Moment hierarchy for the spin-1/2 Heisenberg model on the J₁–J₂ pyrochlore lattice, J = (1, 0.6)

Spins 1/2 sit on the infinite J₁–J₂ pyrochlore lattice. Its 3D cell has four sites (A1 to A4), and A2(0,0,1) is A2 shifted by (0,0,1) cells. Each cell's 36 bonds form two symmetry classes:
class 1, J₁ = 1: A1–A2, A1–A2(0,0,1), A1–A3, A1–A3(1,0,0), A1–A4, A1–A4(0,1,0), A2–A3(1,0,0), A2–A3(0,0,−1), A2–A4(0,1,0), A2–A4(0,0,−1), A3–A4, A3–A4(−1,1,0) (first neighbours, making a connected net)
class 2, J₂ = 0.6: A1–A2(−1,0,0), A1–A2(0,−1,0), A1–A2(1,0,1), A1–A2(0,1,1), A1–A3(0,1,0), A1–A3(0,0,−1), A1–A3(1,−1,0), A1–A3(1,0,1), A1–A4(1,0,0), A1–A4(0,0,−1), A1–A4(−1,1,0), A1–A4(0,1,1), A2–A3, A2–A3(0,1,0), A2–A3(1,0,−1), A2–A3(1,−1,−1), A2–A4, A2–A4(1,0,0), A2–A4(0,1,−1), A2–A4(−1,1,−1), A3–A4(−1,0,0), A3–A4(0,1,0), A3–A4(−1,0,−1), A3–A4(0,1,1) (second neighbours, making a connected net)
H = Σ J Sᵢ·Sⱼ counts each bond once, with ħ = 1. Bound the ground-state energy per site, e.

Bounds and proved ranges are rounded outwards (lower ends down, upper ends up), and a tiny safety margin can shift even round values. Gaps and percentages come from the printed numbers.

Let c₁, c₂ be the means of ⟨S·S⟩ over each class. Then e = 3c₁ + 3.6 c₂. Adding angular momenta shows 3c₂ ≥ −3/4 on a triangle (A1, A2(−1,0,0), A3(0,0,−1)) and 12c₁ + 6c₂ ≥ −3 on a complete multipartite graph of 1 + 2 + 2 + 2 sites (A1, A2, A2(0,0,1), A3, A3(1,0,0), A4, A4(0,1,0)). Multiplying by 0.7 and 0.25 and summing gives e ≥ −1.2750.

Any state bounds e from above. These repeat a unit along the given cell vectors, perhaps with commuting or disjoint gates on top, so that interval arithmetic can evaluate them on the infinite lattice.
optimized unit | repeated by | e ≤
four unentangled spins | (1,0,0) (0,1,0) (0,0,1) | −0.55 + 10⁻⁶
four spins with 36 commuting gates exp(−iθSᶻSᶻ), one a bond, in local axes | (1,0,0) (0,1,0) (0,0,1) | −0.6835
one 16-site cluster | (1,1,1) (1,0,2) (1,−1,−1) | −0.6364
one 16-site cluster joined by four 4-site gates | (1,0,2) (1,0,0) (1,−2,0) | −0.6710

The matrix ⟨P†Q⟩ over any list of operators is positive semidefinite in every state. A ground state averaged over symmetries keeps its energy, so entries can be equated under translations and 48 point operations, and many vanish or coincide by spin symmetries and time reversal. Optimizing over the remaining entries, or moments, is a semidefinite program, whose dual certificate is verified in interval arithmetic. The list is centred on A1, with 1 included, and reach is the sum of an operator's sites' distances from the centre, in bonds. For example, with A1, A2, A2(−1,0,0) as sites 0 to 2, the matrix's real part, summed over components, includes
P \ Q | S₀ | S₁ | S₂ | iS₀×S₁ | iS₀×S₂
S₀ | 3/4 | c₁ | c₂ | −c₁ | −c₂
S₁ | c₁ | 3/4 | ⟨S₁·S₂⟩ | c₁ | 0
S₂ | c₂ | ⟨S₁·S₂⟩ | 3/4 | 0 | c₂
iS₀×S₁ | −c₁ | c₁ | 0 | 3/8 − (1/2)c₁ | (1/2)⟨S₁·S₂⟩
iS₀×S₂ | −c₂ | 0 | c₂ | (1/2)⟨S₁·S₂⟩ | 3/8 − (1/2)c₂

rung | operators added (how many) | moments | e ≥ | relative gap to −0.6835 | uncertified c₁, c₂ | seconds
1 | Sᵢ to reach 1 (19) | 10 | −1.6626 | 143% | −0.21, −0.29 | <0.1
2 | Sᵢ to reach 2 (103) | 56 | −1.6626 | 143% | −0.21, −0.29 | <0.1
3 | Sᵢ·Sⱼ on bonds to reach 3 (276) | 752 | −1.2542 | 83% | −0.19, −0.19 | 2
4 | Sᵢ×Sⱼ on bonds to reach 2 (66) | 928 | −0.8569 | 25% | −0.12, −0.14 | 3
5 | rank-2 SᵢSⱼ on bonds to reach 2 (66) | 928 | −0.8569 | 25% | −0.12, −0.14 | 3
6 | Sᵢ×Sⱼ on bonds to reach 3 (276); rank-2 SᵢSⱼ on bonds to reach 3 (276) | 2097 | −0.8423 | 23% | −0.12, −0.13 | 15
Rank 2 is the symmetric traceless part of the tensor product. The levels of a complete multipartite graph of 1 + 2 + 2 + 2 sites require 12c₁ + 6c₂ ≥ −3, but rungs 1, 2 and 3 have −4.26, −4.26 and −3.42. Rung 4 has −2.28.

Starting from rung 5's −0.8569, each group of operators is either dropped or extended by one shell, and the extensions' gains were used to choose rung 6:
operators | e ≥ if dropped | next reach (how many) | moments | e ≥ if extended
Sᵢ | −1.1001 | not run | – | –
Sᵢ·Sⱼ on bonds | −0.8569 | not run | – | –
Sᵢ×Sⱼ on bonds | −1.1001 | 3 (276) | 2097 | −0.8423
rank-2 SᵢSⱼ on bonds | −0.8569 | 3 (276) | 2097 | −0.8569
Of the extensions that were run, that of Sᵢ×Sⱼ on bonds gains most, 0.0146 or 8.4% of that rung's gap. Adding Sᵢ·Sⱼ on bonds gained 0.4084 at first, but none of that is lost by dropping them now.

Rung 6 raises the −1.2750 worked out above to −0.8423, with a separate certificate that isn't printed. So −0.8423 ≤ e ≤ −0.6835, which is 0.1335 to 0.2923 below the unentangled state's −0.55. Minimizing and maximizing a mean under rung 5 and e ≤ −0.6835 bounds it too.
symmetry-averaged mean | rung 6, uncertified | best trial state | proved range
c₁ | −0.125 | −0.113 | −0.180 to −0.004
c₂ | −0.130 | −0.096 | −0.187 to −0.040
S·S on A1–A1(1,0,0) (2 steps) | 0.351 | not run | ≥ −0.060
S·S on A1–A1(1,−1,0) (2 steps) | 0.346 | not run | ≥ −0.060

At other values of J₂, rung 5 and a state with commuting gates, its repeating unit and angles chosen afresh for each row, give these bounds, beside the rung's uncertified means:
J₂ | e ≥ | e ≤ | relative gap | c₁ | c₂ | S·S on A1–A1(1,0,0)
0.2 | −0.5928 | −0.4929 | 20% | −0.17 | −0.07 | 0.31
0.4 | −0.7075 | −0.5767 | 23% | −0.15 | −0.11 | 0.38
0.8 | −1.0406 | −0.7972 | 31% | −0.09 | −0.16 | 0.21
1 | −1.2397 | −0.9588 | 29% | −0.08 | −0.17 | 0.18
1.4 | −1.6542 | −1.2891 | 28% | −0.06 | −0.18 | 0.15